The one-dimensional soft-Coulomb model of [H–Li–H]⁺

Four electrons on a continuous line repel by w(r) = 1/√(r² + 2.25), in atomic units. Fixed nuclei of charges 1, 3 and 1 at x = −2.75, 0.25 and 2.75 attract each with v(x) = −1/√((x + 2.75)² + 2.25) − 3/√((x − 0.25)² + 2.25) − 1/√((x − 2.75)² + 2.25). E is the lowest singlet, and E′ the lowest triplet. Nuclear repulsion is not included.

Bounds, including those on v and orbital energies, are rounded outwards (lower ones down, upper ones up). Gaps come from the printed numbers.

Cutting the line at ±14 with Neumann conditions can only lower E, and v ≥ −0.365 outside. With one, two, three or four electrons out there, their repulsion dropped and the rest bounded as below, the energy is at least −5.093 − 0.365 = −5.458, −4.072 − 2 × 0.365 = −4.802, −2.299 − 3 × 0.365 = −3.394 or −4 × 0.365 = −1.460. So a lower bound for |x| < 14 holds on the whole line, up to −5.458.

At the nuclei, v(−2.75) = −2/3 − 3/√11.25 − 1/√32.5 = −1.737, v(0.25) = −1/√11.25 − 2 − 1/√8.5 = −2.641 and v(2.75) = −1/√32.5 − 3/√8.5 − 2/3 = −1.871. Inside the cuts, orbitals 1 to 5 have energies of at least −2.299, −1.785, −1.456, −1.148, −0.892. Dropping w gives E ≥ −2 × 2.299 − 2 × 1.785 = −8.168.

A preliminary trial state gives E ≤ −5.75. Bazley's inequality w ≥ P[P(w + c)⁻¹P]⁻¹P − c holds for any projection P and shift c > 0. If P keeps the orbital products with energy under the cutoff −5.75 + 6c, all others stay at or above −5.75, and a finite matrix gives the bound. Projected singly, the pairs in the orbitals (1,1,2,2), even or odd under exchange, would trade means for harmonic means:
pair | number | ⟨w⟩ | 1/⟨1/(w + 0.02)⟩ − 0.02
(1,1) even | 1 | 0.540 | 0.511
(1,2) odd | 3 | 0.441 − 0.062 ≈ 0.379 | 0.350
(1,2) even | 1 | 0.441 + 0.062 ≈ 0.503 | 0.463
(2,2) even | 1 | 0.419 | 0.350
First order is about −8.168 + 0.540 + 3 × 0.379 + 0.503 + 0.419 ≈ −5.569. The cutoff −5.63 keeps 114 singlets and gives −5.758. The best trial state's main configurations in the first eight orbitals have these uncertified weights.
orbitals | energy | in that matrix's lowest state | in the best trial state
(1,1,2,2) | −2 × 2.299 − 2 × 1.785 = −8.168 | 0.6944 | 0.6920
(1,1,2,4) | −2 × 2.299 − 1.785 − 1.148 = −7.531 | 0.1931 | 0.1938
(1,2,2,3) | −2.299 − 2 × 1.785 − 1.456 = −7.325 | 0.0446 | 0.0458
(1,1,3,3) | −2 × 2.299 − 2 × 1.456 = −7.510 | 0.0420 | 0.0418
(1,1,2,3) | −2 × 2.299 − 1.785 − 1.456 = −7.839 | 0.0093 | 0.0093
(1,1,4,4) | −2 × 2.299 − 2 × 1.148 = −6.894 | 0.0058 | 0.0059
(1,1,3,5) | −2 × 2.299 − 1.456 − 0.892 = −6.946 | 0.0037 | 0.0037
all others | – | 0.0071 | 0.0077

Rayleigh–Ritz with walls at ±14 gives upper bounds, and gaps are relative to w's effect, 2.42.
c | cutoff | Neumann states | lower | upper | gap | time
0.02 | −5.63 | 114 | −5.7574 | −5.7524 | 0.21% | 0.12 s
0.15 | −4.85 | 335 | −5.7544 | −5.7528 | 0.066% | 0.25 s
0.3 | −3.95 | 923 | −5.75346 | −5.75297 | 0.020% | 0.79 s
So −5.75346 ≤ E ≤ −5.75297. Removing electrons in turn (the least spin is lowest, by Lieb–Mattis) leaves [H–Li–H]²⁺ in [−5.09244, −5.09230], costing 0.66053 to 0.66116, then [H–Li–H]³⁺ in [−4.07177, −4.07175], costing 1.02053 to 1.02069, then [H–Li–H]⁴⁺ in [−2.29894, −2.29893], costing 1.77281 to 1.77284.

The same method encloses the other state.
state | bound without w (inside the cuts) | main orbitals and weight | lower | upper | minus E
lowest triplet | −7.839 | (1,1,2,3), 72% | −5.64006 | −5.63950 | [0.11291, 0.11396]

Moving the three nuclei gives:
spacings | nuclear repulsion | that plus E | E′ − E
2, 1.5 | 3w(1.5) + 3w(2) + w(3.5) = 2.8768 | [−3.40429, −3.40364] | [0.20826, 0.21052]
2.5, 2 | 3w(2) + 3w(2.5) + w(4.5) = 2.4398 | [−3.5757, −3.5745] | [0.1632, 0.1658]
3, 2.5 | 3w(2.5) + 3w(3) + w(5.5) = 2.0988303 | [−3.65463, −3.65413] | [0.11291, 0.11396]
3.5, 3 | 3w(3) + 3w(3.5) + w(6.5) = 1.8322 | [−3.68307, −3.68214] | [0.06591, 0.06864]
4.5, 4 | 3w(4) + 3w(4.5) + w(8.5) = 1.4506 | [−3.6895, −3.6880] | [0.0126, 0.0168]
The total falls at each step outwards.